The occupation of 3b₁ in sulfur dioxide from energy bounds alone

Sulfur dioxide, SO₂, lies in the yz plane, with z pointing from S along the bisector of its two equal bonds. It has S–O = 1.46 Å and ∠OSO = 118°. Ĥ is the Coulomb Hamiltonian of 14 electrons (18 more are frozen) in 10 orbitals: 6a₁² 4b₂² 7a₁² 2b₁² 5b₂² 1a₂² 8a₁² of Hartree–Fock (RHF) in cc-pVDZ, and the 3 virtual combinations closest to the STO-3G space. Its rounded integrals define a finite-basis problem, not the continuum one. Energies are in mEh, with totals counted from E(RHF) = −547.177 Eh. The Fock levels are 6a₁ −873 (57% on O), 4b₂ −685 (83% on O), 7a₁ −682 (62% on O), 2b₁ −650 (54% on O), 5b₂ −525 (100% on O), 1a₂ −499 (100% on O), 8a₁ −485 (69% on O), 3b₁ 72 (54% on S), 9a₁ 426 (55% on S) and 6b₂ 505 (63% on S). Percentages are uncertified weights of orbitals on sets of like atoms and, below, of vectors in excitations i → a of the RHF determinant (only the largest are listed).

ψ is the lowest of 1294 ¹A₁ states (in C₂v), and A is the occupation of 3b₁, the number of electrons in that orbital. Operators are projected on these states. Enclose ⟨A⟩ in ψ from the concavity of the lowest energy of Ĥ + λA, using a sharp floor under the second level and these trial states, found anew at each λ in fixed orbitals: configuration interaction truncated by excitation rank. Bounds are rounded outwards. Widths are taken from the printed bounds; other table entries, intermediate steps and diagnostics use unrounded values.

As exceptions, the worked example's bounds on ⟨A⟩, its δ, each λ* and ratios quoted in the text come from the printed numbers. The Ritz bound U is rounded up, and Temple's L down.

The RHF value is 0. A's spectrum lies between A₋ = 0 and A₊ = 2. With ψ as a trial state, the lowest ¹A₁ level of Ĥ + λA obeys E₀(λ) ≤ E₀(0) + λ⟨A⟩. So ⟨A⟩ is enclosed by a Ritz bound U ≥ E₀(0) and Temple's L = E − σ²/(β − E) ≤ E₀(±λ), where E and σ are a trial state's mean energy and spread. β is the second level (at λ = 0, 56% 2b₁ → 3b₁) rounded down, and is proved by an untimed Cholesky factorization after lifting the lowest state. λ is in mEh.

CISDTQ (785 functions) has U = −109.80. At λ = 200, L = −94.485 − 29.280²/(389 + 94.485) ≈ −96.26, so ⟨A⟩ ≥ (−96.26 + 109.80)/200 ≈ 0.06. At λ = −100, L = −122.842 − 39.335²/(91 + 122.842) ≈ −130.08, so ⟨A⟩ ≤ (−109.80 + 130.08)/100 ≈ 0.21.
λ | E | σ | β | L | ⟨A⟩
−500 | −706.32 | 45.3 | −636 | −735.52 | ≤ 1.26
−200 | −148.64 | 47.8 | −108 | −204.88 | ≤ 0.48
−100 | −122.84 | 39.3 | 91 | −130.08 | ≤ 0.21
−50 | −115.55 | 36.8 | 191 | −119.97 | ≤ 0.21
−20 | −111.96 | 35.6 | 246 | −115.50 | ≤ 0.29
0 | −109.81 | 34.8 | 272 | −112.98 | –
50 | −105.07 | 33.1 | 330 | −107.60 | ≥ 0.04
100 | −101.05 | 31.7 | 369 | −103.19 | ≥ 0.06
200 | −94.49 | 29.3 | 389 | −96.26 | ≥ 0.06
500 | −81.34 | 24.3 | 408 | −82.55 | ≥ 0.05
1000 | −69.04 | 19.5 | 424 | −69.82 | ≥ 0.03

Summed over excited states, the uncertified curvature −E₀″(0) is χ = 2×0.165²/383 (56% 2b₁ → 3b₁) + 2×0.109²/817 (32% 2b₁² → 3b₁²) + 2×0.101²/874 (23% 7a₁² → 3b₁²) + 2×0.108²/899 (18% 6a₁ → 9a₁) + … ≈ 0.000401. If the uncertainty δ = U − L(0) = 3.18 and χ stayed constant, ±λ would give a width of 2δ/λ + χλ, which is least, 0.10, at λ* = √(6.36/0.000401) ≈ 130. At the two best λ, though, E − L is 1.8 and 7.2. Of the actual 0.15, rounding aside, about 56% comes from the errors of L, 40% from curvature and the rest from the error of U.

For each trial space, trying round λ in a range set by λ*, the excitation gap and A's spread, and with the width in units of 0.104, the distance from RHF's 0 to the uncertified true 0.104:
trial | dimension | ms each | δ | λ* | best λ tried | lower | upper | width
RHF | 1 | <0.1 | 590 | 1700 | 2000, −50 | A₋ | A₊ | 19
CISD | 74 | 0.6 | 80 | 630 | 2000, −100 | 0.0 | 1.9 | 18
CISDT | 308 | 5 | 21 | 320 | 500, −100 | 0.03 | 0.57 | 5.2
CISDTQ | 785 | 52 | 3.2 | 130 | 200, −100 | 0.06 | 0.21 | 1.4
CISDTQ5 | 1155 | 160 | 0.18 | 30 | 50, −20 | 0.092 | 0.119 | 0.26

From CISDTQ to CISDTQ5, δ shrinks 18-fold and the width 5.6-fold. The largest changes of occupation from RHF are 2b₁ −0.031, 1a₂ −0.068, 3b₁ +0.104, 9a₁ +0.042 and 6b₂ +0.031 (uncertified).

Varying S–O, with new orbitals but λ kept near its best value above, CISDTQ5 gives:
S–O | RHF value | β − U | δ | λ | lower | upper
1.30 Å | 0 | 534 | 0.029 | ±20 | 0.0560 | 0.0625
1.46 Å | 0 | 382 | 0.18 | 50, −20 | 0.092 | 0.119
1.70 Å | 0 | 224 | 1.7 | ±50 | 0.17 | 0.34
2.00 Å | 0 | 99 | 6.5 | ±50 | 0.51 | 1.19
2.30 Å | 0 | 29 | 7.0 | 50, −20 | 0.95 | 1.90

So ⟨A⟩ rises at each step up to 2.00 Å.